When does a Dirac level dive? Critical couplings of a Coulomb field with a conical cap

In the continuum in three dimensions (ħ = c = 1, unit mass), the radial Dirac equations are G′ + κG/r = (1 + E − V)F and F′ − κF/r = (1 − E + V)G. Here V = −ζf, with f = (2 − r/0.04)/0.04 for r < 0.04 and 1/r beyond. For κ = −1, 1 and −2, bound the ζ at which the lowest level reaches the lower continuum, E = −1. Errors are relative to that ζ.

Bounds are rounded outwards (lower ones down, upper ones up). Errors come from the printed numbers.

At E = −1, eliminating F leaves the form ∫[(G′ + κG/r)²/(ζf) + (2 − ζf)G²] dr, which is positive until the level dives. Completing the square with any y(r) gives ζ ≥ inf L, where L = (2 + y′ − 2κy/r)/((1 + y²)f). Setting the form to zero for a trial G, with averages in G², gives ζ ≤ (1 + √(1 + PK))/P, with P = ⟨f⟩ and K = ⟨(G′/G + κ/r)²/f⟩. From a simple start, and with coefficients from convex optimization, each step adds the term that does best and can be rounded and proved in interval arithmetic, with near ties going to the shorter formula. A few of the others, picked by rank, are compared with it, using unrounded and uncertified optima. The tables give L at a few radii, the lower bound's error, and the time to round and prove it. Errors are measured from the middle of a validated node count's interval.

Take κ = −1.
1. With y = 1, L = (2 + 2/r)/(2f) ≥ 1.03, tightest at r ≈ 0.039.
2. Adding 1/(0.05 + r) removes 81% of the error. That gain would be 94% as large with ln(1 + 100r) and 44% with r/(0.5 + r). With y = 1.53 − 0.076/(0.05 + r), y′ + 2y/r = 3.06/r − 3.04(1 + 10r)/(r(1 + 20r)²) and L ≥ 1.235, tightest at r ≈ 0.037 and 0.20.
A node count gives 1.28204 < ζ < 1.28205.
step | L(0.01) | L(0.035) | L(0.088) | L(0.24) | L(0.8) | error | time
1 | 2.31 | 1.05 | 1.09 | 1.24 | 1.80 | 20% | 8 ms
2 | 1.620 | 1.237 | 1.269 | 1.240 | 1.485 | 3.7% | 50 ms
G = r e^(−13r) has P ≈ 12.2105 and K = ⟨13²/f⟩ ≈ 19.5508, so ζ ≤ 1.350 (5.3%). G = r^(3/2) e^(−11r^(1/3)) has P ≈ 9.76657 and K = ⟨(0.5/r − 11/(3r^(2/3)))²/f⟩ ≈ 13.6670, so ζ ≤ 1.2898 (0.60%).

Take κ = 1.
1. With y = −1, L = (2 + 2/r)/(2f) ≥ 1.03, tightest at r ≈ 0.039.
2. Adding 1/r removes 76% of the error. That gain would be 99.8% as large with r/(0.000004 + r²). With y = −0.3 − 0.044/r, y′ − 2y/r = 0.6/r + 0.132/r² and L ≥ 1.305, tightest at r ≈ 0.030 and 0.19.
3. Adding r e^(−10r) removes 62% of the error. That gain would be 97% as large with r/(0.01 + r²). With y = −0.03 − 0.043/r − 6.4r e^(−10r), y′ − 2y/r = 0.06/r + 0.129/r² + (6.4 + 64r)e^(−10r) and L ≥ 1.36, tightest at r ≈ 0.036 and 0.11.
A node count gives 1.3934 < ζ < 1.3935.
step | L(0.01) | L(0.03) | L(0.069) | L(0.18) | L(0.6) | error | time
1 | 2.31 | 1.10 | 1.07 | 1.18 | 1.60 | 26% | 6 ms
2 | 1.368 | 1.310 | 1.411 | 1.306 | 1.773 | 6.3% | 30 ms
3 | 1.472 | 1.373 | 1.383 | 1.379 | 1.523 | 2.4% | 60 ms
G = r² e^(−20r) has P ≈ 9.92408 and K = ⟨(3/r − 20)²/f⟩ ≈ 20.7729, so ζ ≤ 1.56 (12%). G = r^(5/2) e^(−15r^(1/3)) has P ≈ 6.52758 and K = ⟨(3.5/r − 5/r^(2/3))²/f⟩ ≈ 10.1777, so ζ ≤ 1.412 (1.3%).

Take κ = −2.
1. With y = 1, L = (2 + 4/r)/(2f) ≥ 2.03, tightest at r ≈ 0.040.
2. Adding r/(0.0001 + r²) removes 75% of the error. That gain would be 99% as large with r/√(0.0025 + r²). With y = 1.14 − 0.0178r/(0.0001 + r²), y′ + 4y/r = 4.56/r − 890(1 + 6000r²)/(1 + 10000r²)² and L ≥ 2.191, tightest at r ≈ 0.0099, 0.039 and 0.10.
3. Adding r/√(0.25 + r²) removes 60% of the error. That gain would be 98% as large with e^(−2r). With y = 1.094 − 0.017r/(0.0001 + r²) + 0.62r/√(0.25 + r²), y′ + 4y/r = 4.376/r − 850(1 + 6000r²)/(1 + 10000r²)² + 1.24(5 + 16r²)/(1 + 4r²)^(3/2) and L ≥ 2.223, tightest at r ≈ 0.039 and 0.16.
A node count gives 2.2442 < ζ < 2.2443.
step | L(0.02) | L(0.042) | L(0.09) | L(0.21) | L(0.6) | error | time
1 | 2.69 | 2.04 | 2.09 | 2.21 | 2.60 | 9.5% | 9 ms
2 | 2.456 | 2.198 | 2.193 | 2.236 | 2.540 | 2.4% | 0.1 s
3 | 2.491 | 2.231 | 2.230 | 2.224 | 2.248 | 0.95% | 0.1 s
G = r² e^(−27r) has P ≈ 13.2445 and K = ⟨27²/f⟩ ≈ 67.6062, so ζ ≤ 2.337 (4.1%). G = r^(5/2) e^(−17r^(1/3)) has P ≈ 9.32506 and K = ⟨(0.5/r − 17/(3r^(2/3)))²/f⟩ ≈ 42.9668, so ζ ≤ 2.257 (0.57%).

The local and trial bounds alone prove that κ = −1 dives before κ = 1, and prove that κ = 1 dives before κ = −2. With ζ = Z/137, they put the critical charge for κ = −1 between 169.1 and 176.8.